Ranking five arrangements of LiHeH⁴⁺ at R = 0.8 bohr

Two electrons move in the continuum around fixed charges Z = 3, 2 and 1. In atomic units Ĥ is the sum of h = −∇²/2 − ΣZ/r for each electron and the Coulomb energies among the electrons and among the centres. With R = 0.8, the shapes are:
(a) He, Li and H lie on a line in that order, with spacing R (C∞v)
(b) Li, H and He lie on a line in that order, with spacing R (C∞v)
(c) Li, He and H lie on a line in that order, with spacing R (C∞v)
(d) He and H are each a distance R from Li, at an angle of 90° (Cs)
(e) Li and He are each a distance R from H, at an angle of 90° (Cs)
How are their lowest singlets and triplets ordered?

Bounds are rounded outwards (lower ones down, upper ones up). Widths come from the printed bounds.

Each shape's own Coulomb energy, and certified bounds on its lowest one-electron levels, are:

shape | centres' energy | lower bounds on the levels of h
(a) | 3/0.8 + 6/0.8 + 2/1.6 = 12.5 | 1σ −8.320, 2σ −4.967, 1π −3.450
(b) | 2/0.8 + 3/0.8 + 6/1.6 = 10 | 1σ −7.140, 2σ −5.129, 1π −3.106
(c) | 2/0.8 + 6/0.8 + 3/1.6 = 11.875 | 1σ −7.966, 2σ −5.213, 1π −3.366
(d) | 3/0.8 + 6/0.8 + 2/1.131 ≈ 13.018 | 1a′ −8.439, 2a′ −4.947, 3a′ −4.017
(e) | 2/0.8 + 3/0.8 + 6/1.1314 ≈ 11.553 | 1a′ −7.747, 2a′ −5.275, 3a′ −3.675

The electrons' repulsion is positive, so filling those levels gives a lower bound, called bare. Bazley's bound restores part of the repulsion, by the Cauchy–Schwarz inequality 1/r₁₂ ≥ (Q r₁₂ Q)⁻¹ on a set Q of orbital pairs. Correlated Gaussians give the upper bound. If that lies below Bazley's bound ρ on the next level of the same symmetry (or a later one, if several are treated together), their residual, weighted by the inverse kinetic energy, gives a third lower bound (Temple and Lehmann). The lowest singlet has no node and so is totally symmetric, while for other spins the lower bounds are taken over every symmetry and Gaussians are tried in the likeliest. The leading configurations' weights are uncertified. Energies below include the centres' own, unrounded. Each enclosure's width is divided by the difference between the table's highest and lowest upper bounds, and braces group overlapping enclosures.

singlet | lowest found | bare | Bazley | best enclosure | width
(a) | ¹Σ⁺ (1σ)² 98% | −4.140 | −2.474 | [−2.3715637, −2.3715412] | 0.0040%
(b) | ¹Σ⁺ (1σ)² 93% | −4.280 | −2.779 | [−2.6786820, −2.6786303] | 0.0091%
(c) | ¹Σ⁺ (1σ)² 97% | −4.057 | −2.510 | [−2.3998669, −2.3998393] | 0.0049%
(d) | ¹A′ (1a′)² 98% | −3.861 | −2.222 | [−2.1097810, −2.1097332] | 0.0084%
(e) | ¹A′ (1a′)² 96% | −3.941 | −2.428 | [−2.3240680, −2.3239885] | 0.014%

So (b) < (c) < (a) < (e) < (d), with (b) the lowest of these by at least 0.2787634. Of 10 comparisons with the upper bounds, the bare bounds settle 0, Bazley's 7 and the best 10. Without the centres' energy the order is (d) < (a) < (c) < (e) < (b).

triplet | lowest found | bare | Bazley | best enclosure | width
(a) | ³Σ⁺ 1σ 2σ 99% | −0.787 | 0.182 | [0.195898, 0.196007] | 0.0051%
(b) | ³Σ⁺ 1σ 2σ 99% | −2.269 | −1.534 | [−1.5219731, −1.5219182] | 0.0025%
(c) | ³Σ⁺ 1σ 2σ 99% | −1.304 | −0.380 | [−0.3567761, −0.3567111] | 0.0030%
(d) | ³A′ 1a′ 2a′ 99% | −0.369 | 0.616 | [0.634750, 0.635237] | 0.023%
(e) | ³A′ 1a′ 2a′ over 99% | −1.469 | −0.592 | [−0.572275, −0.572105] | 0.0079%

So (b) < (e) < (c) < (a) < (d), with (b) the lowest of these by at least 0.9496432. Of 10 comparisons with the upper bounds, the bare bounds settle 5, Bazley's 10 and the best 10. Without the centres' energy the order is (d) < (a) < (c) < (e) < (b).